How much charge puts NB¹¹⁺'s 1sσ level at −50?

An electron in ℝ³ has H = −½Δ − λ(7/r_A + 5/r_B) in atomic units, with A and B fixed 0.15 apart. 1sσ is the lowest level with axial angular momentum 0. We enclose the coupling λ at which its energy is −50.

Bounds are rounded outwards (lower ones down, upper ones up), and the denominator ⟨P·WP⟩ is rounded down. Gaps come from the printed bounds.

Put ξ = (r_A+r_B)/0.15, η = (r_B−r_A)/0.15 and ψ = e^(−0.75ξ)P(ξ,η). Times 2r_Ar_B, the equation becomes LP = λWP, with W = 1.8ξ + 0.3η ≥ 1.5 and
LP = −(ξ²−1)(P_ξξ − 1.5P_ξ) − 2ξ(P_ξ − 0.75P) − (1−η²)(P_ηη − 0.5625P) + 2ηP_η.
L is symmetric for the weight e^(−1.5ξ), under which ξ and η are independent, with ⟨ξ⟩ = 5/3, ⟨ξ²⟩ = 29/9, ⟨ξ³⟩ = 67/9, ⟨ξ⁴⟩ = 563/27, ⟨η²⟩ = 1/3, ⟨η⁴⟩ = 1/5, ⟨η⁶⟩ = 1/7 and ⟨η⁸⟩ = 1/9.

λ is the lowest eigenvalue of this problem, and Temple's bound needs a floor ρ under the second. The values of 1/λ are the eigenvalues of the attraction relative to −½Δ + 50. For one charge Z they are (1/10)Z times 1 (once), 1/2, 1/3, …, from hydrogen's levels at m = 0. By Weyl's inequality, the sum's second is at most A's second plus B's first. So 1/λ₂ ≤ (7/10)(1/2) + (1/2)(1), and ρ = 20/17 will do. Adding the two top ones already gives λ ≥ 5/6.

L acts as
L(1) = 0.5625 + 1.5ξ − 0.5625η²,
L(η²) = −2 + 6.5625η² + 1.5ξη² − 0.5625η⁴,
L(η) = 2.5625η + 1.5ξη − 0.5625η³,
L(ξ) = −1.5 − 1.4375ξ + 3ξ² − 0.5625ξη²,
so P = 23 + ξ + 4η + 3η² has LP = 5.4375 + 33.0625ξ + 10.25η + 3ξ² + 6ξη + 6.75η² + 3.9375ξη² − 2.25η³ − 1.6875η⁴ and WP = 41.4ξ + 6.9η + 1.8ξ² + 7.5ξη + 1.2η² + 5.4ξη² + 0.9η³.
Then ⟨P·LP⟩/⟨P·WP⟩ ≈ 1957.112/2059.373, the mean, is between 0.95034 and 0.95035, so λ ≤ 0.95035. The residual f = LP − 0.95WP is
5.4375 − 6.2675ξ + 3.695η + 1.29ξ² − 1.125ξη + 5.61η² − 1.1925ξη² − 3.105η³ − 1.6875η⁴.
Averaged over η, f² is about 51.477 − 95.167ξ + 62.953ξ² − 17.196ξ³ + 1.6641ξ⁴, and its exact coefficients give ⟨f²⟩ ≤ 2.41. The variance is at most ⟨f²/W⟩/⟨P·WP⟩, and W ≥ 1.5 puts that under 2.41/(1.5×2059.373) ≤ 0.000781. Temple's bound, mean − variance/(ρ − mean), is λ ≥ 0.95034 − 0.000781/(20/17 − 0.95035) ≥ 0.9468.

Goerisch's device recovers what W ≥ 1.5 wastes: for any polynomial w, ⟨f²/W⟩ ≤ 2⟨fw⟩ − ⟨Ww²⟩ + ⟨(f−Ww)²⟩/1.5. From 1.61 at w = 0, the best w of degrees (0,1) in ξ and η gives 1.56 (λ ≥ 0.94698), (1,2) gives 1.29 (λ ≥ 0.94756), (1,4) gives 1.22 (λ ≥ 0.94772), (2,6) gives 0.873 (λ ≥ 0.94846) and (4,8) gives 0.761 (λ ≥ 0.94870).

At w = 0, dropping any term but the 23 from 23 + ξ + 4η + 3η² leaves [0.917, 0.953] without 3η², [0.921, 0.956] without 4η and [0.930, 0.952] without ξ.

Lehmann's method maximizes Temple's bound over all P of given degrees in ξ and η, still with ρ = 20/17. The small w has the same degrees as P, and the large w, which the gap refers to, one more in ξ and two more in η. Each row raises whichever degree turns out to help more.
degrees | λ ≥ (small w) | λ ≥ (large w) | λ ≤ | gap/λ | time
(0,0) | 0.886 | 0.916 | 0.959 | 4.5% | 1 ms
(1,0) | 0.901 | 0.927 | 0.957 | 3.2% | 2 ms
(1,1) | 0.920 | 0.934 | 0.953 | 2.0% | 4 ms
(1,2) | 0.9484 | 0.9491 | 0.9503 | 0.13% | 7 ms
(2,2) | 0.94963 | 0.94987 | 0.95021 | 0.036% | 10 ms
(2,3) | 0.94991 | 0.95001 | 0.95020 | 0.020% | 20 ms
(3,3) | 0.950113 | 0.950143 | 0.950191 | 0.0051% | 40 ms
(4,3) | 0.950155 | 0.950169 | 0.950190 | 0.0022% | 60 ms
(4,4) | 0.9501749 | 0.9501801 | 0.9501894 | 0.00098% | 0.1 s

By scaling, charges 7 and 5 at the distance 0.15λ have the energy (−50)/λ². By the virial theorem, distance times energy falls as they part, so NB¹¹⁺ at 0.15 has 1sσ below (−50)/0.95019 ≤ −52.62.